At which order in the interaction does each density-matrix bound fail? MgSiH₂, (6e, 8o)

The model geometry is Cs, with these bond lengths in Å: Mg–Si 2.56; each Si–H 1.55. Angles: H1–Si–H2 91°, H1–Si–Mg 79°. H is the Coulomb Hamiltonian of 6 electrons in the 8 active orbitals of a ¹A′ CASSCF/def2-SVP solution, with 11 inner orbitals (9 a′, 2 a″) kept full. The orbitals listed are the canonical Hartree–Fock orbitals of this H. This finite model is defined by its integrals in double precision, and its lower bounds say nothing about the continuum.

Orbitals (Cs labels; main atomic weights; outer means beyond the valence shells):
1 (a′): σ(Si–H); H 1s 50%, Si 3p 40%
2 (a″): σ(Si–H); H 1s 60%, Si 3p 39%
3 (a′): σ(Mg–Si); Mg 3s 49%, Si 3p 35%
4 (a′): σ*(Mg–Si); Si 3p 57%, Mg 3s 25%
5 (a″): σ*(Si–H); Si 3p 46%, H 1s 32%, non-valence 16%
6 (a′): partly outer
7 (a″): outer
8 (a′): σ*(Si–H); H 1s 32%, Si 3p 22%, Mg 3p 15%, non-valence 19%

The determinant Φ with occupations |22200000⟩ lies at −489.4582 hartree. E is H's lowest singlet eigenvalue, in millihartree (mEh) from there, and −E will be called the correlation energy. Now let F be Φ's Fock operator and H(λ) = F + λ(H − F), with integrals again in double precision. E(λ) is its lowest singlet eigenvalue minus ⟨Φ|H(λ)|Φ⟩. How do the lower bounds on E(λ)/λ² depend on λ?

Energy bounds are rounded outwards (lower ones down, upper ones up). The gaps and percentages that follow come from the printed numbers.

⟨H⟩ is linear in the one- and two-electron density matrices (the moments), so its minimum under conditions that every state obeys is a lower bound, here certified in interval arithmetic. The minimizing moments are called the optimum. With annihilators a, occupations n = a†a and their total N, ⟨B†B⟩ ≥ 0 for any linear combination B of monomials aa (D), a†a† (Q) or a†a (G). For aaa (T1) or a†aa (T2), the three-electron terms cancel in ⟨B†B + BB†⟩ ≥ 0. The moments are spin-invariant, and obey the sum rules ⟨X(N − 6)⟩ = ⟨XS_z⟩ = 0 for X = 1 or a†a.

The orbital energies are −483, −426, −264, 12, 443, 446, 547, 569 mEh. As λ → 0, E/λ² tends to the MP2 energy. In it, moving electrons i,j → a,b gives −c(x² + y² − xy)/Δ, with the repulsion integrals x = (i,a|j,b) and y = (i,b|j,a), the rise Δ in orbital energies, and c = 1, 2 or 4 orderings of the indices. The largest terms are:
3,3 → 4,4: (3,4|3,4) = 81, so −81²/552 = −11.9
1,2 → 5,8: (1,5|2,8) = −62 and (1,8|2,5) = −54, so −4×(62² + 54² − 62×54)/1921 = −7.1
1,2 → 6,7: (1,6|2,7) = 54 and (1,7|2,6) = 29, so −4×(54² + 29² − 54×29)/1902 = −4.6
2,2 → 5,5: (2,5|2,5) = 74, so −74²/1738 = −3.2
1,3 → 4,6: (1,4|3,6) = 0 and (1,6|3,4) = −30, so −4×(0² + 30² − 0×30)/1205 = −3.0
2,2 → 8,8: (2,8|2,8) = 76, so −76²/1990 = −2.9
2,3 → 4,7: (2,4|3,7) = −1 and (2,7|3,4) = −30, so −4×(1² + 30² − 1×30)/1249 = −2.8
From unrounded integrals, all terms add up to −48.79 (uncertified).

Bounds on E/λ², from above by the numerically exact full-CI state Ψ, with each gap as a share of that correlation energy. Pauli caps each spin orbital at one electron, and – was not solved.
λ | weight of Φ | upper | D+Pauli | DQ | DG | DQG | DQG+T1 | DQG+T1+T2
1/32 | 0.99996 | −49.273 | −17647 (35715%) | −165.0 (235%) | −54.07 (9.7%) | −52.84 (7.2%) | −50.924 (3.4%) | –
1/16 | 0.99982 | −49.764 | −8963 (17911%) | −165.6 (233%) | −54.61 (9.7%) | −53.35 (7.2%) | −51.418 (3.3%) | –
1/8 | 0.9993 | −50.7813 | −4624 (9006%) | −167.0 (229%) | −55.72 (9.7%) | −54.43 (7.2%) | −52.451 (3.3%) | −50.7818 (0.00098%)
1/4 | 0.9967 | −52.9699 | −2461 (4546%) | −170.3 (222%) | −58.13 (9.7%) | −56.78 (7.2%) | −54.708 (3.3%) | −52.9725 (0.0049%)
1/2 | 0.9834 | −58.1000 | −1395 (2301%) | −179.3 (209%) | −63.83 (9.9%) | −62.39 (7.4%) | −60.14 (3.5%) | −58.1162 (0.028%)
1 | 0.884 | −73.0028 | −906 (1141%) | −214.9 (194%) | −80.58 (10%) | −79.07 (8.3%) | −76.35 (4.6%) | −73.1223 (0.16%)
2 | 0.214 | −130.298 | −702 (439%) | −454 (248%) | −146.69 (13%) | −145.34 (12%) | −138.59 (6.4%) | −132.132 (1.4%)
−1/2 | 0.9922 | −42.3570 | −1737 (4001%) | −159.5 (277%) | −46.81 (11%) | −45.85 (8.2%) | −44.266 (4.5%) | −42.3635 (0.015%)
−1 | 0.976 | −37.5793 | −1060 (2721%) | −166.1 (342%) | −42.06 (12%) | −41.36 (10%) | −39.90 (6.2%) | −37.6094 (0.080%)
seconds at λ = 1 | – | – | 0.1 | 0.1 | 0.2 | 0.2 | 0.5 | 4.2

If a gap in E goes as λᵖ, then doubling λ multiplies the gap in E/λ² by 2ᵖ⁻².
conditions | λ | p
D+Pauli | 1/32 to 1/16 | 2 + log₂(8913.236/17597.727) = 1.0
DQ | 1/32 to 1/16 | 2 + log₂(115.836/115.727) = 2.0
DG | 1/32 to 1/16 | 2 + log₂(4.846/4.797) = 2.0
DQG | 1/32 to 1/16 | 2 + log₂(3.586/3.567) = 2.0
DQG+T1 | 1/32 to 1/16 | 2 + log₂(1.654/1.651) = 2.0
DQG+T1+T2 | 1/4 to 1/2 | 2 + log₂(0.0162/0.0026) = 4.6
To judge by these couplings: D+Pauli fails already at first order; DQ, DG, DQG and DQG+T1 get the second-order (MP2) term wrong; DQG+T1+T2 has an error that falls much faster than λ².

An eigenvalue is the least value of a condition's mean square over B with coefficients of norm 1. These are uncertified, like the moments below (– if above −10⁻⁵).
λ | 1/8 | 1/4 | 1/2 | 1 | 2 | −1/2 | −1
G at the DQ optimum | −0.0083 | −0.035 | −0.15 | −0.69 | −1.8 | −0.097 | −0.31
T1 at the DQG optimum | −0.00004 | −0.00017 | −0.00081 | −0.0052 | −0.071 | −0.00047 | −0.0016
T2 at the DQG optimum | −0.00007 | −0.00030 | −0.0014 | −0.0094 | −0.096 | −0.00089 | −0.0030

At λ = 1/4, the DQ optimum violates G, for example on orbitals 1, 2 [σ(Si–H)]. Take B₁ = a†₂↓a₁↓ and B₂ = a†₁↑a₂↑.
rounded mean of | Ψ | DQ
B₁†B₁ = n₁↓(1−n₂↓) = n₁↓ − n₁↓n₂↓ | 0.0007 | 0.0001
B₂†B₂ = (1−n₁↑)n₂↑ = n₂↑ − n₁↑n₂↑ | 0.0006 | −0.0002
B₁†B₂ = a†₁↓a₂↓a†₁↑a₂↑ = a†₁↑a†₁↓a₂↓a₂↑ | 0.0003 | 0.0022
The last column's −0.0002 for B₂ is already impossible, and the cross term makes it worse. For B = B₁ − B₂, ⟨B†B⟩ = 0.0001 − 0.0002 − 2×0.0022 = −0.0045, against 0.0007 in Ψ.

At λ = 1/4, the DQG optimum violates T1, for example on orbitals 1, 2 [σ(Si–H)], 3 [σ(Mg–Si)], 5 [σ*(Si–H)] and 6 [partly outer]. Take B₁ = a₅↑a₃↑a₂↑, B₂ = a₆↑a₃↑a₁↑ and B₃ = a₅↑a₂↑a₁↑ (braces are anticommutators).
rounded mean of | Ψ | DQG
{B₁†, B₁} = n₂↑n₃↑n₅↑ + (1−n₂↑)(1−n₃↑)(1−n₅↑) = 1 − n₂↑ − n₃↑ − n₅↑ + n₂↑n₃↑ + n₂↑n₅↑ + n₃↑n₅↑ | 0.000193 | 0.000184
{B₂†, B₂} = n₁↑n₃↑n₆↑ + (1−n₁↑)(1−n₃↑)(1−n₆↑) | 0.000051 | 0.000043
{B₃†, B₃} = n₁↑n₂↑n₅↑ + (1−n₁↑)(1−n₂↑)(1−n₅↑) | 0.000021 | 0.000032
{B₁†, B₂} = [n₃↑ + (1−n₃↑)]a†₂↑a†₅↑a₆↑a₁↑ = a†₂↑a†₅↑a₆↑a₁↑ | −0.000030 | −0.000010
{B₁†, B₃} = −[n₂↑n₅↑ − (1−n₂↑)(1−n₅↑)]a†₃↑a₁↑ = (1 − n₂↑ − n₅↑)a†₃↑a₁↑ | 0.000029 | 0.000069
{B₂†, B₃} = [n₁↑ + (1−n₁↑)]a†₃↑a†₆↑a₅↑a₂↑ = a†₃↑a†₆↑a₅↑a₂↑ | −0.000006 | −0.000032
For B = B₁ − 2B₂ − 3B₃, the last column gives ⟨B†B + BB†⟩ = 0.000184 + 4×0.000043 + 9×0.000032 + 4×0.000010 − 6×0.000069 − 12×0.000032 = −0.000114, against 0.000460 in Ψ.

At λ = 1/4, the DQG optimum violates T2, for example on orbitals 1, 2 [σ(Si–H)] and 5, 8 [σ*(Si–H)]. Take B₁ = a†₂↑a₈↑a₅↑ and B₂ = a†₈↓a₈↑a₁↓.
rounded mean of | Ψ | DQG
{B₁†, B₁} = (1−n₂↑)n₅↑n₈↑ + n₂↑(1−n₅↑)(1−n₈↑) = n₂↑ − n₂↑n₅↑ − n₂↑n₈↑ + n₅↑n₈↑ | 0.999010 | 0.999231
{B₂†, B₂} = n₁↓n₈↑(1−n₈↓) + (1−n₁↓)(1−n₈↑)n₈↓ | 0.000162 | 0.000028
{B₁†, B₂} = −[n₈↑ + (1−n₈↑)]a†₅↑a†₈↓a₂↑a₁↓ = −a†₅↑a†₈↓a₂↑a₁↓ | 0.007809 | 0.007061
In the last column the cross term's size exceeds the Cauchy–Schwarz limit √(0.999231×0.000028) = 0.005289. For B = B₁ − 100B₂, ⟨B†B + BB†⟩ = 0.999231 + 10000×0.000028 − 200×0.007061 = −0.132969, against 1.057210 in Ψ.

At λ = 2, the DQ optimum violates G, for example on orbitals 1, 2 [σ(Si–H)], 6 [partly outer] and 7 [outer]. Take B₁ = a†₂↑a₁↑ and B₂ = a†₇↓a₆↓.
rounded mean of | Ψ | DQ
B₁†B₁ = n₁↑(1−n₂↑) = n₁↑ − n₁↑n₂↑ | 0.160 | −0.010
B₂†B₂ = n₆↓(1−n₇↓) = n₆↓ − n₆↓n₇↓ | 0.065 | −0.052
B₁†B₂ = a†₁↑a₂↑a†₇↓a₆↓ = a†₁↑a†₇↓a₆↓a₂↑ | −0.030 | −0.340
The last column's −0.052 for B₂ is already impossible, and the cross term makes it worse. For B = B₁ + B₂, ⟨B†B⟩ = −0.010 − 0.052 − 2×0.340 = −0.742, against 0.165 in Ψ.

At λ = −1, the DG optimum violates Q, for example on orbitals 1, 2 [σ(Si–H)] and 5, 8 [σ*(Si–H)]. Take B₁ = a†₈↑a†₈↓, B₂ = a†₅↑a†₅↓, B₃ = a†₁↑a†₁↓ and B₄ = a†₂↑a†₂↓.
rounded mean of | Ψ | DG
B₁†B₁ = (1−n₈↑)(1−n₈↓) = 1 − n₈↑ − n₈↓ + n₈↑n₈↓ | 0.99589 | 0.99591
B₂†B₂ = (1−n₅↑)(1−n₅↓) = 1 − n₅↑ − n₅↓ + n₅↑n₅↓ | 0.99579 | 0.99576
B₃†B₃ = (1−n₁↑)(1−n₁↓) = 1 − n₁↑ − n₁↓ + n₁↑n₁↓ | 0.00223 | 0.00385
B₄†B₄ = (1−n₂↑)(1−n₂↓) = 1 − n₂↑ − n₂↓ + n₂↑n₂↓ | 0.00285 | 0.00367
B₁†B₂ = a₈↓a₈↑a†₅↑a†₅↓ = a†₅↑a†₅↓a₈↓a₈↑ | 0.00157 | 0.00197
B₁†B₃ = a₈↓a₈↑a†₁↑a†₁↓ = a†₁↑a†₁↓a₈↓a₈↑ | 0.02293 | 0.02910
B₁†B₄ = a₈↓a₈↑a†₂↑a†₂↓ = a†₂↑a†₂↓a₈↓a₈↑ | 0.02956 | 0.03368
B₂†B₃ = a₅↓a₅↑a†₁↑a†₁↓ = a†₁↑a†₁↓a₅↓a₅↑ | 0.02420 | 0.03024
B₂†B₄ = a₅↓a₅↑a†₂↑a†₂↓ = a†₂↑a†₂↓a₅↓a₅↑ | 0.03180 | 0.03780
B₃†B₄ = a₁↓a₁↑a†₂↑a†₂↓ = a†₂↑a†₂↓a₁↓a₁↑ | 0.00224 | 0.00000
For B = B₁ + B₂ − 11B₃ − 14B₄, the last column gives ⟨B†B⟩ = 0.99591 + 0.99576 + 121×0.00385 + 196×0.00367 + 2×0.00197 − 22×0.02910 − 28×0.03368 − 22×0.03024 − 28×0.03780 + 308×0.00000 = −0.12614, against 0.75823 in Ψ.

The DQ gap is 19 times the DG gap with repulsion (λ = 1), and 29 times it with attraction (λ = −1).